The hyperfine ground state of an organic radical with 12 nuclei

A spin 1/2, S₁, has H = Σ A S₁·I (model values, MHz) with 3 × ²H (I = 1, A = 40), 1 × ¹H (I = 1/2, A = 24), 1 × ¹⁴N (I = 1, A = 4), 4 × ¹H (I = 1/2, A = 1) and 3 × ¹⁹F (I = 1/2, A = −2). Bound the lowest energy E₀.

Bounds are rounded outwards (lower ones down, upper ones up), term by term in the sums for δ. Errors come from the printed bounds.

E₀ is at least the sum of the minima of H's parts, and for spins a ≤ b a dot product lies between −a(b+1) and ab. Nucleus by nucleus, E₀ ≥ −3×40×(1/2)×(1 + 1) − 24×(1/2)×(1/2 + 1) − 4×(1/2)×(1 + 1) − 4×1×(1/2)×(1/2 + 1) − 3×2×(1/2)×(1/2) = −146.5.

Call the groups' total spins S₂ to S₆. A star of bonds has no sign problem, so by Perron–Frobenius the ground state has each at its largest size, K = 3×1 = 3 for S₂, 1/2 for S₃, 1 for S₄, 4×1/2 = 2 for S₅ and 3×1/2 = 3/2 for S₆. Lieb–Mattis gives its total spin, S = |3 + 1/2 + 1 + 2 − 3/2 − 1/2| = 9/2. The collinear state gives E₀ ≤ −(1/2)×(40×3 + 24×1/2 + 4×1 + 1×2 + 2×3/2) = −70.5, and group by group E₀ ≥ −40×(1/2)×(3 + 1) − 24×(1/2)×(1/2 + 1) − 4×(1/2)×(1 + 1) − 1×(1/2)×(2 + 1) − 2×(1/2)×(3/2) = −105.

Slice the couplings into nested layers, each with one coupling to a sum of spins S(…):
  16 S₁·S₂ ≥ −16×(1/2)×(3 + 1) = −32
  20 S₁·S(2,3) ≥ −20×(1/2)×(7/2 + 1) = −45
  3 S₁·S(2,3,4) ≥ −3×(1/2)×(9/2 + 1) = −8.25
  S₁·S(2,3,4,5) ≥ −1×(1/2)×(13/2 + 1) = −3.75
  −2 S₁·S₆ ≥ −2×(1/2)×(3/2) = −1.5
So E₀ ≥ −90.5.

The negative couplings give at least −1.5, and the positive ones can be treated better. For spin 1/2 and A > 0 the ground state has every group up and the central spin down, mixed with single flip-flops. Its energy is −ΣAK/2 − δ, where the secular equation reads δ = Σ A²K/(2ΣAK + 2δ − A). Here 2ΣAK = 276 and A²K = 40²×3 = 4800, 24²×1/2 = 288, 4²×1 = 16, 1²×2 = 2. The right side falls with δ, so upper and lower bounds alternate, starting from half the largest A:
  δ ≤ 20 gives δ ≥ 4800/276 + 288/292 + 16/312 + 2/315 ≥ 17.39 + 0.98 + 0.05 + 0.006 = 18.426
  δ ≥ 18.426 gives δ ≤ 4800/272.852 + 288/288.852 + 16/308.852 + 2/311.852 ≤ 17.6 + 1 + 0.06 + 0.007 = 18.667
  δ ≤ 18.667 gives δ ≥ 4800/273.334 + 288/289.334 + 16/309.334 + 2/312.334 ≥ 17.56 + 0.995 + 0.051 + 0.006 = 18.612
  δ ≥ 18.612 gives δ ≤ 4800/273.224 + 288/289.224 + 16/309.224 + 2/312.224 ≤ 17.569 + 0.996 + 0.052 + 0.007 = 18.624
So E₀ ≥ −1.5 − (276/4 + 18.624) = −89.124.

From above, couple spins of sizes a and b to c (a ⊗ b → c), step by step. In a coupled state Sᵢ acts as gᵢS(X) (projection theorem), with g = 1 at first. Joining X to Y adds the energy G times the product S(X)·S(Y), where G = Σ A gᵢgⱼ over the bonds between them:
  Align S(2,3) to 7/2: g = 1/7 for spin 1/2 and 6/7 for spin 3.
  S₁ with S(2,3), 1/2 ⊗ 7/2 → 3: product (12 − 0.75 − 15.75)/2 = −2.25, G = 40×(6/7) + 24×(1/7) = 264/7, energy −594/7; g scales by (0.75 − 2.25)/12 = −1/8 and 9/8.
  S(1,2,3) with S₄, 3 ⊗ 1 → 4: product (20 − 12 − 2)/2 = 3, G = 4×(−1/8) = −0.5, energy −1.5; g scales by (12 + 3)/20 = 3/4 and 1/4.
  S(1,2,3,4) with S₆, 4 ⊗ 3/2 → 5/2: product (8.75 − 20 − 3.75)/2 = −7.5, G = −2×(−3/32) = 0.1875, energy −45/32; g scales by (20 − 7.5)/8.75 = 10/7 and −3/7.
  S(1,2,3,4,6) with S₅, 5/2 ⊗ 2 → 9/2: product (24.75 − 8.75 − 6)/2 = 5, G = 1×(−15/112) = −15/112, energy −75/112.
So E₀ ≤ −594/7 − 1.5 − 45/32 − 75/112 < −88.433, with S = 9/2.

Diagonalizing 78 states certifies −89.013 ≤ E₀ ≤ −89.012 MHz. Measured from the upper end, and relative to the 18.512 that it gains below the collinear state, the errors are 311% for nuclei, 86% for groups, 8.0% for layers, 0.61% for δ and 3.1% for the coupled state. At total Sᶻ = 9/2, ⟨Sᶻ⟩ ≈ −0.352 for S₁, 2.652 for S₂, 0.455 for S₃, 0.955 for S₄, 1.976 for S₅ and −1.186 for S₆.